The spin of five strongly repelling electrons on an eight-dot piece of the triangular lattice

The dots, with one orbital each, lie on a triangular grid:

   1   2
 3   4   5   6
   7   8

The 13 nearest-neighbour bonds are 1–2, 3–4–5–6, 7–8, 1–3, 1–4, 2–4, 2–5, 3–7, 4–7, 4–8 and 5–8. The Hamiltonian is H = −Σ tᵢⱼhᵢⱼ + U Σ nᵢ↑nᵢ↓, where hᵢⱼ = Σσ (c†ᵢσ cⱼσ + h.c.) hops along a bond. The hopping tᵢⱼ is 0.5 on 1–2 and 7–8, and 1 on the other bonds.

This finite Hubbard model holds five electrons, and E(S) is its lowest energy with total spin S. Which spin does the ground state have at large U, and from which U on can that be proved?

Each U that suffices for the proof is rounded up, as are bounds marked ≤. Ratios come from the printed numbers.

The one-electron levels are −3.46806, −1.41743, −0.50000, −0.10269, 0.50000, 1.34193, 1.77538 and 1.87087. The fully polarized state fills the lowest five, for an energy of −4.9882 at any U. Let T be the hopping, P project on states with no doubly occupied dot, and Q = 1 − P. At U = ∞ only PTP is left.

S | multiplets in P | in Q | lowest of T | lowest of PTP
1/2 | 280 | 728 | −10.2710 | −5.91128
3/2 | 224 | 280 | −8.9562 | −5.88633
5/2 | 56 | 0 | −4.9882 | −4.98818

The doublet wins at U = ∞, and since that state feels no repulsion, its energy E* ≈ −5.91128 is an upper bound at every U. For another spin, let γ be the height of PTP above E*, and κ the depth of T below E*, so that Q(H − E*)Q ≥ U − κ. With B = QTP, the Schur complement shows that this spin lies above E* once U > κ + ‖B(PTP − E*)⁻¹B†‖, and more crudely once U > κ + ‖B‖²/γ. For S = 3/2 the crude value is about 3.0449 + 17.02/0.02495. Keeping all of QHQ gives the exact U at which the spin passes E*. Each value is rounded up and verified (0.1 s in all), and covers every larger U. S = 5/2 has no states in Q, and stays above E*.

S | κ | γ | ‖B‖² | U that suffices: crude | with the resolvent | with all of QHQ
3/2 | 3.0449 | 0.02495 | 17.02 | 686 | 539 | 533

So the ground state is a doublet for every U ≥ 533. The crude test asks for 1.29 times that, and the resolvent for 1.01 times. The doublet's own energy is lower at finite U, and an upper bound found at one U holds for all smaller U. Using it in place of E* extends the proof a step at a time.

from U | E(1/2) ≤ | first other spin to reach it | proved down to U
533 | −5.9402 | 3/2 | 246
246 | −5.9737 | 3/2 | 151
151 | −6.0126 | 3/2 | 104
104 | −6.0578 | 3/2 | 75.9
75.9 | −6.1110 | 3/2 | 57.4
57.4 | −6.1736 | 3/2 | 44.5
44.5 | −6.2468 | 3/2 | 35
35 | −6.3333 | 3/2 | 27.7

Together these prove S = 1/2 for all U ≥ 27.7, where we stop. Uncertified values of E(S) − E*, for the spins that depend on U, are:

U | S = 1/2 | S = 3/2
10 | −1.279 | −1.029
20 | −0.709 | −0.574
50 | −0.300 | −0.232
100 | −0.152 | −0.106
200 | −0.077 | −0.041
500 | −0.031 | −0.002
1000 | −0.015 | 0.012

Other electron numbers N < 8 go the same way. Near ties at U = ∞ are left undecided.

N | E* | other S | κ | γ | ‖B‖² | U with the resolvent | with all of QHQ
2 | −5.6034 (S = 0) | 1 | −0.7179 | 0.7179 | 0.00 | 0 | 0
3 | −6.2704 (S = 1/2) | 3/2 | −0.8849 | 0.8849 | 0.00 | 0 | 0
4 | −6.2380 (S = 0) | 1 | 2.6156 | 0.0676 | 16.96 | 181 | 175
4 | the same | 2 | −0.7498 | 0.7498 | 0.00 | 0 | 0
6 | −4.648 (S = 0 or 1, within 0.01) | – | – | – | – | – | –
7 | −3.0026 (S = 1/2) | 3/2 | 6.8711 | 0.0522 | 23.51 | 438 | 430
7 | the same | 5/2 | 4.1117 | 0.3009 | 16.01 | 54.6 | 49.3
7 | the same | 7/2 | −1.1317 | 1.1317 | 0.00 | 0 | 0